Interstitial ordering on the simple cubic lattice, with a hard core, V₂, V₃ and V₅

The infinite simple cubic lattice consists of the integer points (x, y, z), with metric R² = x² + y² + z². Each site has an occupation n = 0 or 1, and H = Σ V nᵢnⱼ, counting each pair once, with couplings labelled by symmetry class. No two particles may form a pair of class 1. The particles model guest atoms in the large cages of a perovskite framework, ignoring any lower symmetry of the host.

class | R² | example | pairs per site
1 | 1 | (0,0,0) to (1,0,0) | 3
2 | 2 | (0,0,0) to (1,1,0) | 6
3 | 3 | (0,0,0) to (1,1,1) | 4
5 | 5 | (0,0,0) to (2,1,0) | 12

Bound the least energy per site E₀ at each filling θ from 0 to close packing, for (V₂, V₃, V₅) = (8, 5, 7), (4, 1, 1), (20, 8, −3), (5, −3, −2) and (20, 3, −18).

With spatial averages θ = ⟨n⟩ and P = ⟨nᵢnⱼ⟩, the energy per site is E = 6V₂P₂ + 4V₃P₃ + 12V₅P₅. An inequality that holds in every state of a small cluster can be averaged over all the cluster's symmetry images. That makes it a linear constraint on these moments in any configuration, periodic or not. Below, a, b, c, … are the values on a cluster's sites, in order, and brackets give the classes of their pairs. Coexisting domains of two structures attain the chord between their points (θ, E). Kanamori's method proves a chord to be E₀ by writing E minus the chord as a sum of nonnegative terms.

For (8, 5, 7), E = 48P₂ + 20P₃ + 84P₅. A search of periodic cells suggests these structures, with moments (θ, P₂, P₃, P₅):
I: the empty lattice; (0, 0, 0, 0); E = 0
II: particles only at (0,0,0), with periods (2,0,0), (0,2,0), (0,0,2) (8-site cell); (1/8, 0, 0, 0); E = 0
III: particles only at (0,0,0), with periods (1,0,1), (1,0,−1), (0,2,0) (4-site cell); (1/4, 1/12, 0, 0); E = 4
IV: particles only at (0,0,0), (1,1,0), (1,0,1), with periods (2,0,0), (0,2,0), (0,0,2) (8-site cell); (3/8, 1/4, 0, 0); E = 12
V: particles only where x + y + z ≡ 0 mod 2 (2-site cell); (1/2, 1/2, 0, 0); E = 24

Chord I–II is exact, as E = 48P₂ + 20P₃ + 84P₅ ≥ 0.
On the cube a (0,0,0), b (1,0,0), c (0,1,0), d (1,1,0), e (0,0,1), f (1,0,1), g (0,1,1), k (1,1,1) [ab, ac, ae, bd, bf, cd, cg, dk, ef, eg, fk, gk excluded; ad, af, ag, bc, be, bk, ce, ck, df, dg, ek, fg in class 2; ak, bg, cf, de in 3], the integer N = a+b+c+d+e+f+g+k has ⟨N⟩ = 8θ and ⟨N²⟩ = 8θ + 24P₂ + 8P₃, so (N−1)(N−2) ≥ 0 gives L₁ = 1 − 8θ + 12P₂ + 4P₃ ≥ 0.
Chord II–III is exact, as E − (32θ − 4) = 4L₁ + 4P₃ + 84P₅ ≥ 0.
On the sites of L₁, N = a+b+c+d+e+f+g+k has ⟨N⟩ = 8θ and ⟨N²⟩ = 8θ + 24P₂ + 8P₃, so (N−2)(N−3) ≥ 0 gives L₂ = 3 − 16θ + 12P₂ + 4P₃ ≥ 0.
Chord III–IV is exact, as E − (64θ − 12) = 4L₂ + 4P₃ + 84P₅ ≥ 0.
On the square a (0,0,0), b (1,0,0), c (0,1,0), d (1,1,0) [ab, ac, bd, cd excluded; ad, bc in 2], N = a+b+c+d has ⟨N⟩ = 4θ and ⟨N²⟩ = 4θ + 4P₂, so (N−1)(N−2) ≥ 0 gives L₃ = 1 − 4θ + 2P₂ ≥ 0.
Chord IV–V is exact, as E − (96θ − 24) = 24L₃ + 20P₃ + 84P₅ ≥ 0.
On (0,0,0), (1,1,0) [in class 2], L₄ = ⟨a(1−b)⟩ = θ − P₂ ≥ 0.
Also 1/2 − θ = (1/2)L₃ + L₄, so V is close-packed.

So at chemical potential μ the ground state has θ = 1/8 for 0 < μ < 32, θ = 1/4 for 32 < μ < 64 and θ = 3/8 for 64 < μ < 96. A linear program at fixed θ also bounds E₀, starting from the range that the one-site moment leaves each term alone (Fréchet's inequalities). The table gives its bound at the θ of II, III, IV and V as larger clusters are admitted, and the worst gap there, relative to |E| = 24 of V.

θ | 1/8 | 1/4 | 3/8 | 1/2 | gap
each term alone (Fréchet) | 0 | 0 | 0 | 0 | 100%
plus L on ≤ 4 sites | 0 | 0 | 12 | 24 | 17%
plus L on ≤ 8 sites | 0 | 4 | 12 | 24 | 0

For (4, 1, 1), E = 24P₂ + 4P₃ + 12P₅. The candidates are:
I: θ = 0, E = 0
II: θ = 1/8, E = 0
VI: particles only at (0,0,0), with periods (1,1,1), (1,−1,1), (−1,1,1) (4-site cell); (1/4, 0, 1/4, 0); E = 1
IV: θ = 3/8, E = 6
V: θ = 1/2, E = 12

Chord I–II is exact, as E = 24P₂ + 4P₃ + 12P₅ ≥ 0.
Chord II–VI is exact, as E − (8θ − 1) = L₁ + 12P₂ + 12P₅ ≥ 0.
Chord VI–IV is exact, as E − (40θ − 9) = L₂ + 6L₃ + 12P₅ ≥ 0.
Chord IV–V is exact, as E − (48θ − 12) = 12L₃ + 4P₃ + 12P₅ ≥ 0.
So θ = 1/8 for 0 < μ < 8, θ = 1/4 for 8 < μ < 40 and θ = 3/8 for 40 < μ < 48. At θ = 1/2 the linear program's bound, with Fréchet's inequalities always kept, drops from 12 to 8 without L₃. No other single L matters there.

For (20, 8, −3), E = 120P₂ + 32P₃ − 36P₅. The candidates are:
I: θ = 0, E = 0
VII: particles only at (0,0,0), with periods (2,0,0), (1,2,0), (1,0,2) (8-site cell); (1/8, 0, 0, 1/24); E = −3/2
VIII: particles only at (0,0,0), (2,1,0), (1,2,0), (1,0,1), (3,1,1), (0,2,1), (1,1,2), (0,1,3), with periods (2,2,2), (2,−2,2), (−2,2,2) (32-site cell); (1/4, 1/16, 1/16, 1/8); E = 5
IX: particles only where x + y − z ≡ 0 mod 3 (3-site cell); (1/3, 1/6, 1/12, 1/6); E = 50/3
V: θ = 1/2, E = 60

On a (−1,0,0), b (0,0,0), c (1,0,0), d (0,2,0), e (0,0,1) [ab, bc, be excluded; ae, ce in 2; ac, bd in a further class 4, with R² = 4; ad, cd, de in 5], N = a+b+c−d+e has ⟨N⟩ = 3θ and ⟨N²⟩ = 5θ + 4P₂ − 6P₅, so N(N−1) ≥ 0 gives L₅ = θ + 2P₂ − 3P₅ ≥ 0.
Chord I–VII is exact, as E + 12θ = 12L₅ + 96P₂ + 32P₃ ≥ 0.
Chord VII–VIII is exact, as E − (52θ − 8) = 8L₁ + 12L₅ ≥ 0.
On a (−1,−1,0), b (0,0,0), c (1,0,0), d (0,1,0) [bc, bd excluded; ab, cd in 2; ac, ad in 5], N = b+c+d−a has ⟨N⟩ = 2θ and ⟨N²⟩ = 4θ − 4P₅, so N(N−1) ≥ 0 gives L₆ = θ − 2P₅ ≥ 0.
On a (0,−1,0), b (−1,0,0), c (0,0,0), d (1,0,0), e (0,1,0), f (0,0,2) [ac, bc, cd, ce excluded; ab, ad, be, de in 2; ae, bd, cf in 4; af, bf, df, ef in 5], N = a+b+2c+d+e−f has ⟨N⟩ = 5θ and ⟨N²⟩ = 9θ + 8P₂ − 8P₅, so (N−1)(N−2) ≥ 0 gives L₇ = 1 − 3θ + 4P₂ − 4P₅ ≥ 0.
Chord VIII–IX is exact, as E − (140θ − 30) = 8L₂ + 6L₆ + 6L₇ ≥ 0.
On (0,0,0), (1,0,0), (2,1,0) [ab excluded; bc in 2; ac in 5], (a+b−c)(a+b−c−1) ≥ 0 gives L₈ = θ − P₂ − P₅ ≥ 0.
On a (0,−1,0), b (0,0,0), c (1,0,0), d (1,1,0), e (0,0,1), f (1,0,1) [ab, bc, be, cd, cf, ef excluded; bf, ce in 2; af, de in 3; ad in 5], L₉ = ⟨a(1−c)(1−d)(1−e) + de(1−a) + (1−a)(1−b)(1−c)(1−e)(1−f)⟩ = 1 − 4θ + 2P₂ + 2P₃ − P₅ ≥ 0.
Chord IX–V is exact, as E − (260θ − 70) = 54L₃ + 20L₈ + 16L₉ ≥ 0.
So θ = 1/8 for −12 < μ < 52, θ = 1/4 for 52 < μ < 140 and θ = 1/3 for 140 < μ < 260. At θ = 1/2 the linear program's bound drops from 60 to 163/4 without L₃ and 55 without L₈. No other single L matters there.

For (5, −3, −2), E = 30P₂ − 12P₃ − 24P₅. The candidates are:
I: θ = 0, E = 0
VI: θ = 1/4, E = −3
IX: θ = 1/3, E = 0
V: θ = 1/2, E = 15

On a (−1,−1,0), b (0,0,0), c (1,0,0), d (0,1,0), e (0,0,1) [bc, bd, be excluded; ab, cd, ce, de in 2; ae in 3; ac, ad in 5], N = b+c+d+e−a has ⟨N⟩ = 3θ and ⟨N²⟩ = 5θ + 4P₂ − 2P₃ − 4P₅, so N(N−1) ≥ 0 gives L₁₀ = θ + 2P₂ − P₃ − 2P₅ ≥ 0.
Chord I–VI is exact, as E + 12θ = 12L₁₀ + 6P₂ ≥ 0.
On a (0,0,−1), b (0,−1,0), c (−1,0,0), d (0,0,0), e (1,1,0), f (1,0,1), g (0,1,1), k (1,1,1), add these lines, whose means follow the arrows:
  d + e + f + g → 4θ
  ab + ac + bc + ef + eg + fg − 2(de + df + dg) → 0, in class 2
  −(ae + bf + cg + dk) → −4P₃
  −(af + ag + be + bg + ce + cf) → −6P₅
Over 81 allowed states the least sum is 0, so L₁₁ = 2θ − 2P₃ − 3P₅ ≥ 0.
Chord VI–IX is exact, as E − (36θ − 12) = L₂ + 9L₃ + 8L₁₁ ≥ 0.
On a (0,−1,0), b (0,0,0), c (1,0,0), d (1,1,0), e (0,0,1), f (1,0,1) [ab, bc, be, cd, cf, ef excluded; ac, bd in 2; af, de in 3; ad in 5], L₁₂ = ⟨ad(1−e)(1−f) + a(1−c)(1−d)(1−f) + d(1−a)(1−b)(1−e)⟩ = 2θ − 2P₂ − 2P₃ − P₅ ≥ 0.
Chord IX–V is exact, as E − (90θ − 30) = 30L₃ + 18L₈ + 6L₁₂ ≥ 0.
So θ = 1/4 for −12 < μ < 36 and θ = 1/3 for 36 < μ < 90. At θ = 1/2 the linear program's bound drops from 15 to 39/4 without L₃ and 9 without L₁₂. No other single L matters there.

For (20, 3, −18), E = 120P₂ + 12P₃ − 216P₅. The candidates are:
I: θ = 0, E = 0
VIII: θ = 1/4, E = −75/4
IX: θ = 1/3, E = −15
V: θ = 1/2, E = 60

On a (−1,−1,0), b (0,−1,0), c (1,−1,0), d (−1,0,0), e (0,0,0), f (1,0,0), g (−1,1,0), k (0,1,0), l (1,1,0), m (0,−1,1), o (−1,0,1), p (0,0,1), r (1,0,1), s (0,1,1), t (0,0,2), add:
  8t + 4(b + d + f + k) → 24θ
  6(bd + bf + dk + fk) + 3(am + ao + cm + cr + go + gs + lr + ls) + mt + ot + rt + st − 4(bp + dp + fp + kp) → 36P₂
  3(ap + cp + gp + lp) → 12P₃
  −3(af + ak + bg + bl + cd + ck + dl + fg) − 4(bs + dr + fo + km) − 8(bt + dt + ft + kt) → −72P₅
  2(ac + ag + cl + gl) − 8et → 0, in class 4
Over 1,425 allowed states the least sum is 0, so L₁₃ = 2θ + 3P₂ + P₃ − 6P₅ ≥ 0.
Chord I–VIII is exact, as E + 75θ = 42L₅ + 9L₆ + 12L₁₃ ≥ 0.
Chord VIII–IX is exact, as E − (45θ − 30) = 3L₂ + 66L₆ + 21L₇ ≥ 0.
Chord IX–V is exact, as E − (450θ − 165) = 159L₃ + 210L₈ + 6L₉ ≥ 0.
So θ = 1/4 for −75 < μ < 45 and θ = 1/3 for 45 < μ < 450. At θ = 1/2 the linear program's bound drops from 60 to 93/2 without L₃. No other single L matters there.

The searches whose results were kept took 0.7 s, with candidate clusters and inequalities already listed.